Heat-bath dynamics of sequences of 4 letters with forbidden neighbours

Each site of an infinite chain holds one of a, b, c, d. There may be no string ad, bc, cb, cd, da, dc or dd. A configuration's weight has a factor 2 for each c and 2 for each d. At rate 1 each site is redrawn given all the others. Bound the generator's gap Δ in equilibrium.

All bounds are rounded outwards (lower ones down, upper ones up). The percentage width comes from the printed bounds, as does the percentage after “at least”, which is rounded down.

Minus the generator is H = Σhᵢ, with projectors hᵢ = 1 − (conditional average over site i). In each context, with a dot for that site, the odds of a:b:c:d are
1:1:2:0 in a·a
1:1:0:0 in a·b b·a
1:0:2:0 in a·c c·a c·c
1:1:0:2 in b·b
Elsewhere its value is forced.
The moves connect all fillings of 3 or more sites, so only constants are invariant.

H² is H plus anticommutators, and only nearby ones can be negative. They obey {hᵢ,hⱼ} ≥ −c(hᵢ + hⱼ), with c the largest canonical correlation below 1 between the two sites, given the rest. The leading cases, one for each nonzero value:
context | joint weights | c²
a··a | [[1,1,2,0], [1,1,0,0], [2,0,4,0], [0,0,0,0]] | 144x² − 49x + 1 = 0, x = (49 + 5√73)/288
a··b | [[1,1,0,0], [1,1,0,2], [2,0,0,0], [0,0,0,0]] | 16x² − 9x + 1 = 0, x = (9 + √17)/32
a··c | [[1,0,2,0], [1,0,0,0], [2,0,4,0], [0,0,0,0]] | 1/6
b··c | [[1,0,2,0], [1,0,0,0], [0,0,0,0], [0,0,0,0]] | 2²/(3·1·2·2) = 1/3
So c ≤ 0.641: H² ≥ (1 − 2c)H has coefficient −0.282 and fails.

The transfer matrix on a, b, c, d is [[1,1,2,0], [1,1,0,2], [1,0,2,0], [0,1,0,0]]. From x(x − 2)(x² − 2x − 4) = 0 its top eigenvalue is 1 + √5, with left vector (1, 0.6180, 1.618, 0.3820) and right (1, 0.6180, 0.8090, 0.1910). Unrounded, these give P(aa) = 0.112, P(ab) = 0.069, P(ac) = 0.181, P(ba) = 0.069, P(bb) = 0.043, P(bd) = 0.026, P(ca) = 0.181, P(cc) = 0.293, P(db) = 0.026.

Upper bounds. A test function Σₓe^(ikx)uₓ gives Δ ≤ f/S, its Dirichlet form over its variance, per site. Below, [w] is 1 where the string w occurs and 0 elsewhere. For u = [b] − [c] at k = 0, f sums probability × rate × |change|² over one direction of each move that contributes: (d→b) 0.02639 × 1/4 × 1; a(b→a)a 0.03455 × 1/4 × 1; a(b→a)b 0.02135 × 1/2 × 1; a(c→a)a 0.06910 × 1/4 × 1; a(c→a)c 0.1118 × 1/3 × 1; a(c→b)a 0.06910 × 1/4 × 4; b(b→a)a 0.02135 × 1/2 × 1; b(b→a)b 0.01320 × 1/4 × 1; c(c→a) 0.2927 × 1/3 × 1. S is the Fourier sum of the covariances at all distances, and both come from unrounded values. The best few distinct bounds from each length of string, with k the best multiple of π/2 or π/3 for each u:
u | mean | covariance at distance 0, 1, … | k | S | f | Δ ≤
[b] | 0.138 | 0.119, 0.0236, 0.0337 | 0 | 0.315 | 0.0572 | 0.182
[c] | 0.474 | 0.249, 0.0684, 0.0470 | 0 | 0.6255 | 0.1694 | 0.271
[b] − [c] | −0.335 | 0.499, 0.223, 0.143 | 0 | 1.685 | 0.2611 | 0.155
[c] − [d] | 0.447 | 0.300, 0.0927, 0.0764 | 0 | 0.8578 | 0.1826 | 0.213
[bd] | 0.0264 | 0.0257, −0.000697, 0.00434 | 0 | 0.04014 | 0.01320 | 0.329
[cc] | 0.293 | 0.207, 0.0952, 0.0261 | 0 | 0.5412 | 0.3157 | 0.584
Optimizing u on 2, 3, 4, 5 sites (5, 14, 35, 89 parameters, 0.06 s) gives Δ ≤ 0.0908, 0.0816, 0.0796, 0.0790 at k = 0.

Lower bounds. Let εₘ be the least nonzero level of m consecutive terms with the worst fixed boundary. Terms more than 1 apart commute, so their products are ≥ 0, and ‖h‖ ≤ 1. Squaring the block and adding its translates, as Knabe did, then gives Δ ≥ (mεₘ − 1)/(m − 1), which no length below makes positive. Gosset and Mozgunov's weights j(m + 1 − j) on the terms give (28/27)(ε₆ − 3/28) at m = 6. A semidefinite program also finds a γ for which H² − γH splits into positive m-term pieces and positive distant products, so Δ ≥ γ.
m | largest matrix | εₘ ≥ | that boundary | Gosset–Mozgunov | unknowns in the program | γ | seconds
2 | 7 | 0.3596 | a…b | none | 11 | fails (≈ −0.28) | 0.04
3 | 18 | 0.2120 | a…b | none | 106 | fails (≈ −0.053) | 0.07
4 | 45 | 0.1570 | a…b | none | 777 | 0.0414 | 0.5
5 | 114 | 0.1328 | a…b | none | 5241 | 0.0631 | 31
6 | 288 | 0.1128 | b…b | 0.00586 | – | not run | 0.2

So 0.0631 ≤ Δ ≤ 0.0790, a width of 20% of the upper bound. The level ε₆ exceeds Δ by at least 42%.